Weighted Anderson clusters for a spin-(½, ½, 1, ½, ½) Heisenberg strip with five sites, one triangle and two squares per cell

Each cell n ∈ ℤ has spins aₙ, bₙ, cₙ, dₙ and fₙ of lengths ½, ½, 1, ½ and ½ (ħ = 1), and

H = Σₙ [aₙ·bₙ + aₙ·cₙ + aₙ·dₙ + dₙ·aₙ₊₁ + bₙ·cₙ + cₙ·fₙ + cₙ·aₙ₊₁ + fₙ·bₙ₊₁].

Bound the ground-state energy per cell, e, by sharing each coupling among its copies in a finite cluster, equally and then optimally.

Gaps come from the printed, rounded bounds.

If the translates of K add up to H, then e is at least K's lowest level. All bounds are verified and rounded outwards. On the consecutive sites a₁, b₁, c₁, d₁, f₁, a₂, b₂ (written a₁…b₂), equal shares give

K = (1/2) (a₁·b₁ + a₂·b₂) + a₁·c₁ + a₁·d₁ + d₁·a₂ + b₁·c₁ + c₁·f₁ + c₁·a₂ + f₁·b₂.

The sectors of K begin at −4.443 for total spin 0 (9 multiplets), −3.834 for 1 (19), −2.531 for 2 (15), −0.267 for 3 (6) and 3 for 4 (1). So e ≥ −4.443.

The lowest multiplet has ⟨a₁·b₁⟩ = 0.21 and ⟨a₂·b₂⟩ = −0.30. To first order, moving part of a positive coupling to a copy with a higher mean raises the level. Optimizing and rounding gives

K = 1.75 a₁·b₁ − 0.75 a₂·b₂ + a₁·c₁ + a₁·d₁ + d₁·a₂ + b₁·c₁ + c₁·f₁ + c₁·a₂ + f₁·b₂.

The sectors of K begin at −4.035 for total spin 0, −3.830 for 1, −2.503 for 2, −0.274 for 3 and 3 for 4. So e ≥ −4.035.

Matrix-product states of bond dimension χ give e ≤ −2.953 (χ = 2), −3.243 (χ = 4), −3.322 (χ = 8), −3.339 (χ = 16), −3.343 (χ = 32) and −3.344 (χ = 48). For 11 of the 24 clusters tried, picked by their results, the table has the lower bound with equal shares, that level's total spin, and the bound with optimized shares. A gap is the distance to −3.344 as a fraction of |e| ≈ 3.344.

cluster | spins | states | equal shares | total spin | gap | optimized | gap | time
c₁…d₂ | 7 | 288 | −3.697 | 3/2 | 11% | −3.697 | 11% | 0.01 s
d₁…a₃ | 8 | 384 | −4.167 | ½ | 25% | −4.160 | 24% | 0.04 s
f₁…b₃ | 8 | 384 | −4.267 | ½ | 28% | −3.957 | 18% | 0.05 s
a₁…c₂ | 8 | 576 | −3.847 | 1 | 15% | −3.771 | 13% | 0.06 s
b₁…d₂ | 8 | 576 | −3.629 | 2 | 8.5% | −3.600 | 7.7% | 0.03 s
c₁…f₂ | 8 | 576 | −3.613 | 1 | 8.0% | −3.613 | 8.0% | 0.03 s
a₁…d₂ | 9 | 1152 | −3.656 | ½ | 9.3% | −3.502 | 4.7% | 0.09 s
c₁…b₃ | 10 | 2304 | −3.992 | 1 | 19% | −3.495 | 4.5% | 0.1 s
a₁…a₃ | 11 | 4608 | −3.862 | ½ | 15% | −3.478 | 4.0% | 0.3 s
c₁…d₃ | 12 | 13824 | −3.532 | 3/2 | 5.6% | −3.444 | 3.0% | 1 s
f₁…b₄ | 13 | 18432 | −3.901 | ½ | 17% | −3.458 | 3.4% | 2 s

So −3.444 ≤ e ≤ −3.344. The lower bound comes from the row c₁…d₃, whose shares are listed below. Optimized, a₁…d₂ already beats the −3.532 of twelve spins with equal shares. The cluster d₁…a₃, which cuts a₁·d₁, c₁·f₁, c₁·a₂ on the left and a₃·b₃, a₃·c₃, a₃·d₃, f₂·b₃ on the right, leaves an optimized gap of 0.816, which is 3.2 times the 0.256 of b₁…d₂, which cuts a₁·b₁, a₁·c₁, a₁·d₁, f₀·b₁ on the left and d₂·a₃, c₂·f₂, c₂·a₃ on the right.

On c₁…d₃, the rounded shares below, listed from left to right, prove e ≥ −3.444. At the optimum, some state of the lowest level gives all copies of a term one mean. The means are uncertified.

term | copies' means at equal shares | new shares | common mean at the optimum | trial state
aₙ·bₙ | 0.03, 0.05 | 0.99, 0.01 | −0.008 | −0.033
aₙ·cₙ | −0.26, −0.42 | 0.7, 0.3 | −0.299 | −0.343
aₙ·dₙ | −0.31, −0.41 | 0.58, 0.42 | −0.379 | −0.352
dₙ·aₙ₊₁ | −0.38, −0.33 | 0.4, 0.6 | −0.363 | −0.344
bₙ·cₙ | −0.86, −0.94 | 0.83, 0.17 | −0.781 | −0.646
cₙ·fₙ | −0.95, −0.88 | 0.14, 0.86 | −0.838 | −0.788
cₙ·aₙ₊₁ | −0.66, −0.48 | 0.35, 0.65 | −0.549 | −0.558
fₙ·bₙ₊₁ | −0.14, −0.12 | 0.4, 0.6 | −0.227 | −0.280

With coupling J on fₙ·bₙ₊₁, the cluster a₁…b₂ has these rounded best shares. The upper bounds use χ ≤ 16.

J | equal-share bound | shares of aₙ·bₙ | e ≥ | e ≤
0.25 | −4.056 | 17/12, −5/12 | −3.689 | −3.311
0.5 | −4.174 | 1.5, −0.5 | −3.788 | −3.303
1.5 | −4.746 | 2, −1 | −4.336 | −3.525
2 | −5.069 | 2, −1 | −4.669 | −3.761